A particle in a floor plan of nine rectangles

A · · · ·
B C · · D
E F G H I

The columns are 1, 1, 2, 3 and 4 wide, and the rows, from the top, 1, 2 and 1 high. Bound the lowest eigenvalue λ of the continuum −∇² in the lettered region, with ψ = 0 on its walls. Then bound the probabilities of some well-occupied rectangles.

Bounds, including those on probabilities, are rounded outwards (lower ones down, upper ones up). Gaps and the probabilities' ranges come from the printed bounds.

Enlarging the region lowers λ, so the enclosing 11×4 box gives λ ≥ π²(1/121 + 1/16) ≥ 0.6984. Rounding it into a disc of the same area 24 also lowers it (Faber–Krahn), so λ ≥ 2.4048²π/24 ≥ 0.7570. Along a wall-to-wall chord of length ℓ, the kinetic energy is at least π²/ℓ² per unit probability. Summed over the axis-parallel chords through a point, 1/ℓ² is 1/121 + 1/16 = 137/1936 in E; 1/121 + 1/9 = 130/1089 in F and I; 1/16 + 1/9 = 25/144 in D; 1/16 + 1/4 = 5/16 in B; 1/9 + 1/4 = 13/36 in C; 1/121 + 1 = 122/121 in G and H; and no less in A. So λ ≥ 137π²/1936 ≥ 0.6984.

The inscribed 4×3 rectangle DI gives λ ≤ 25π²/144 ≤ 1.714.

Hersch's method gives each shared edge its own number p, and adds p∫ψ² over that edge to the energy on one side and −p∫ψ² on the other, which changes nothing in total. Each rectangle then separates into intervals with these Robin coefficients at their ends (∞ at walls), and λ is at least the lowest rectangle's level. The table gives each interval's two coefficients and its ground state, with rounded constants and coordinates measured within the rectangle, and adds up the exact levels, each rounded down.

rectangle | x ends: ground state | y ends: ground state | level ≥
A | (∞, ∞): sin(πx) | (−2.87, ∞): sinh(2.85(1−y)) | 9.8696 − 8.1276 = 1.7420
B | (∞, −0.65): sin(0.990x) | (0.4, 2.87): sin(0.858(2−y) + 0.29) | 0.9794 + 0.7365 = 1.7159
C | (0.65, ∞): sin(1.90(1−x)) | (−1.39, ∞): sinh(1.38(2−y)) | 3.6113 − 1.9013 = 1.7100
D | (∞, ∞): sin(πx/4) | (0.57, ∞): sin(1.04(2−y)) | 0.6168 + 1.0748 = 1.6916
E | (∞, −0.96): sin(0.345x) | (∞, −0.4): sin(1.26y) | 0.1190 + 1.5987 = 1.7177
F | (0.96, −1.67): cosh(1.70x + 0.64) | (∞, 1.39): sin(2.15y) | −2.8943 + 4.6037 = 1.7094
G | (1.67, −2.85): cosh(2.85x + 0.67) | (∞, ∞): sin(πy) | −8.1226 + 9.8696 = 1.7470
H | (2.85, −2.85): exp(2.85x) | (∞, ∞): sin(πy) | −8.1225 + 9.8696 = 1.7471
I | (2.85, ∞): sin(0.723(4−x)) | (∞, −0.57): sin(1.09y) | 0.5231 + 1.1844 = 1.7075

Hence λ ≥ 1.6916, set by D. Subdividing tightens this. Each row below uses the optimal p on its grid for the lower bound, and Rayleigh–Ritz with piecewise biquadratic functions for the upper one. Graded parts grow as 1:3:5:… from both ends.

parts per side | numbers p | functions | lower | upper | gap/upper | time
1 | 9 | 19 | 1.6949 | 1.7260 | 1.8% | 7 ms
2 equal | 54 | 109 | 1.6976 | 1.7119 | 0.84% | 20 ms
4 equal | 252 | 505 | 1.7005 | 1.7057 | 0.30% | 30 ms
8 equal | 1080 | 2161 | 1.7023 | 1.7049 | 0.15% | 90 ms
8 graded | 1080 | 2161 | 1.70357 | 1.70454 | 0.057% | 0.1 s
16 graded | 4464 | 8929 | 1.70414 | 1.70443 | 0.017% | 0.6 s

The certificate's 1.6916 closes 99% of the gap between Faber–Krahn's 0.7570 and the upper bound 1.70443.

Add a potential ±v where the ground state has probability P. As a trial state it gives λ(±v) ≤ λ ± vP, so with λ ≤ 1.70443, Hersch's lower bounds on λ(+v) and λ(−v) confine P.

place | v | λ(+v) ≥ | λ(−v) ≥ | proved range of P | best trial state
D | 0.1 | 1.78377 | 1.62360 | 79.3% to 80.9% | 80.1%
I | 0.1 | 1.72357 | 1.68380 | 19.1% to 20.7% | 19.9%